Delsarte–Yudin bounds for 14 pure states on ℂP⁷ with the Riesz repulsion 1/r⁴

N = 14 pure states of a system with 8 levels act as classical particles. Unit vectors x and y have the distance r = √(1 − |⟨x,y⟩|²). The energy E sums 1/r⁴ over all 91 pairs, and E₀ is its minimum.

Bounds are rounded outwards (lower ones down, upper ones up). Gaps come from the printed bounds.

With t = |⟨x,y⟩|², a pair has f(t) = 1/(1 − t)². The zonal polynomials of ℂP⁷ are P₁ = (8t − 1)/7, P₂ = (45t² − 18t + 1)/28, P₃ = (220t³ − 165t² + 30t − 1)/84, P₄ = (1001t⁴ − 1144t³ + 396t² − 44t + 1)/210, … By the addition theorem, each structure factor S_k = 1 + (1/7) Σ_pairs P_k(t) is a sum of squares. For h = Σ c_k P_k,
E = 98 c₀ − 7 h(1) + Σ_pairs (f − h) + 7 Σ_(k≥1) c_k S_k,
so E₀ ≥ 98 c₀ − 7 h(1) if h ≤ f and c₁, c₂, … ≥ 0.

Where should h touch f? The uniform moments are ⟨t^j⟩ = 1/8, 1/36, … If S₁ to S_m vanished, a particle's 13 partners would have Σ t^j = 14⟨t^j⟩ − 1 = 3/4, −11/18, … up to j = m. Rule m, the Gauss or Radau quadrature for these sums, puts w partners at each root t of a polynomial. As f's derivatives are nonnegative, its Hermite interpolant there is an h ≤ f. Each has c_k ≥ 0, and proves E₀ ≥ 7 Σ w f. The last column is the rule's own 1 + Σ w P_(m+1)(t), which no real configuration can make negative. All entries are calculated from the unrounded t and w.
m | polynomial | t (w) | f(t) | lower bound | S_(m+1)
1 | 52t − 3 | 0.058 (13) | 1.126 | 102.483965 | 1.1
At m = 2, the rule has a root outside (0, 1). Rule 1 has S₃ = 1.0, S₄ = 0.97, S₅ = 1.0, S₆ = 0.99, S₇ = 1.0, and nothing negative up to k = 12, so by duality those degrees add nothing.

The tangent at t = 0.058 is, to 8 decimals,
h = 1.12693325 + 2.39263961(t − 0.058)
= 0.98816016 + 2.39263961t
= 1.28724011 + 2.09355965 P₁.
Here f − h = (t − 0.058)² f⁽²⁾(ξ)/2 ≥ 0, h(1) = 3.38079976 and E₀ ≥ 102.48393.

The best of 1000 numerical descents has, numerically, 14 inequivalent sites, with t from 0.056 to 0.060. Its verified energy gives 102.483965 ≤ E₀ ≤ 102.484272. Random positions average 127.40, so the correlation energy (the amount that the upper bound saves) is 24.92. Relative to the correlation energy, the gap is 0.0012% at degree 1.

Of the remaining gap of 0.000307, Σ (f − h) supplies 79.4% (all shares are uncertified, and from unrounded values). Here the trial's pairs are assigned to the relaxed optimum's nearest shell in t:
r | partners, relaxed | partners, trial | share of gap
0.971 | 13.0 | 13 | 79.4%
The S_k supply 20.6%. Forbidding P_k at degree 1 adds the last column to the relative gap. A 0 means zero within the solvers' tolerance.
k | c_k | relaxed S_k | trial S_k | share of gap | loss
1 | 2.09 | 0 | 4.3×10⁻⁶ | 20.6% | 46%

No slack term can exceed the gap, so a ground state has every r in [0.966, 0.976] (by interval bounds on the last f − h; the trial's least is 0.970) and S₁ ≤ 0.000307/(7c₁) ≤ 2.1×10⁻⁵.